A Delsarte–Yudin test of an eigenspace embedding of the Grassmann graph of 2-dimensional subspaces of GF(3)⁴ as a ground state of 1/r² on S⁸⁹

N = 130 classical particles lie on the unit sphere in ℝ⁹⁰, and r is the chord between two. The energy E sums 1/r² over all 8385 pairs, and E₀ is its minimum. The candidate is the vertices of the Grassmann graph of 2-dimensional subspaces of GF(3)⁴, which is distance-regular with intersection array {48, 27; 1, 16}, projected on the eigenspace −4 of its adjacency matrix and normalized.

Bounds are rounded outwards (lower ones down, upper ones up). Unlike other decimals, differences from a bound (also as percentages) use its printed value.

A vertex has 48, 81 others at graph distances 1, 2. The eigenvalue equation for the inner products t_i at distance i reads 48t₁ = −4, 1 + 20t₁ + 27t₂ = −4t₁, so they are −1/12, 1/27. Their squares sum to 13/9 over all vertices, which confirms the dimension 130/(13/9) = 90.

With t = x·y = 1 − r²/2, a pair has f(t) = 1/(2 − 2t). The zonal polynomials of S⁸⁹ are P₁ = t, P₂ = (90t² − 1)/89, P₃ = (92t³ − 3t)/89, … Decimals are calculated from unrounded values, and then rounded.
t | partners n | f | P₂ | P₃
−1/12 | 48 | 6/13 | −3/712 | 85/38448
1/27 | 81 | 27/52 | −71/7209 | −2095/1751787
So E/N = ½ Σ n f = 3339/104. The candidate's structure factors S_k = 1 + Σ n P_k are S₁ = 0, S₂ = 0, S₃ = 21827/21627, so it's a 2-design. Any configuration's S_k are sums of squares, and for h = Σ c_k P_k,
2E/N = 130c₀ − h(1) + Σ n (f − h) + Σ_(k≥1) c_k S_k.
A bound needs h ≤ f and c₁, c₂, … ≥ 0.

Interpolating f at its own −1/12, −1/12, 1/27, 1/27 gives Newton coefficients 6/13, 72/169, 972/2197, 13122/28561, and h = 0.5055732 + 0.5151086 P₁ + (141777/285610) P₂ + 0.444456 P₃. It proves E₀/N ≥ 31.8814, and misses the candidate by (c₃S₃)/2 ≈ 0.224.

In an ideal 2-design, the 129 partners would have Σt = −1, Σt² = 4/9. Radau quadrature puts them at −1 and the root of 1152t + 5, that is at −1, −0.0043, with weights 0.44, 128.56. Let h touch f nearby. The divided differences of f at −1, 0, 0 are
order 0: 1/4, 1/2, 1/2
order 1: 1/4, 1/2
order 2: 1/4
Newton's products expand as
t + 1 = 1 + P₁
(t + 1)t = 1/90 + P₁ + (89/90) P₂
So h = 181/360 + (1/2) P₁ + (89/360) P₂. The slack f − h = (1/4)(t + 1)t²/(1 − t) is nonnegative on [−1, 1). Hence E₀/N ≥ (130c₀ − h(1))/2 = (130 × 181/360 − 5/4)/2, and
32.0555 ≤ E₀/N ≤ 32.1058.

These bounds differ by 0.0503, which is 9.8% of the 0.515 saved over random positions. Of the slack, 70.2% comes from t = −1/12 and 29.8% from t = 1/27.

Lower degrees give 32.00 (degree 1, contacts at −0.008).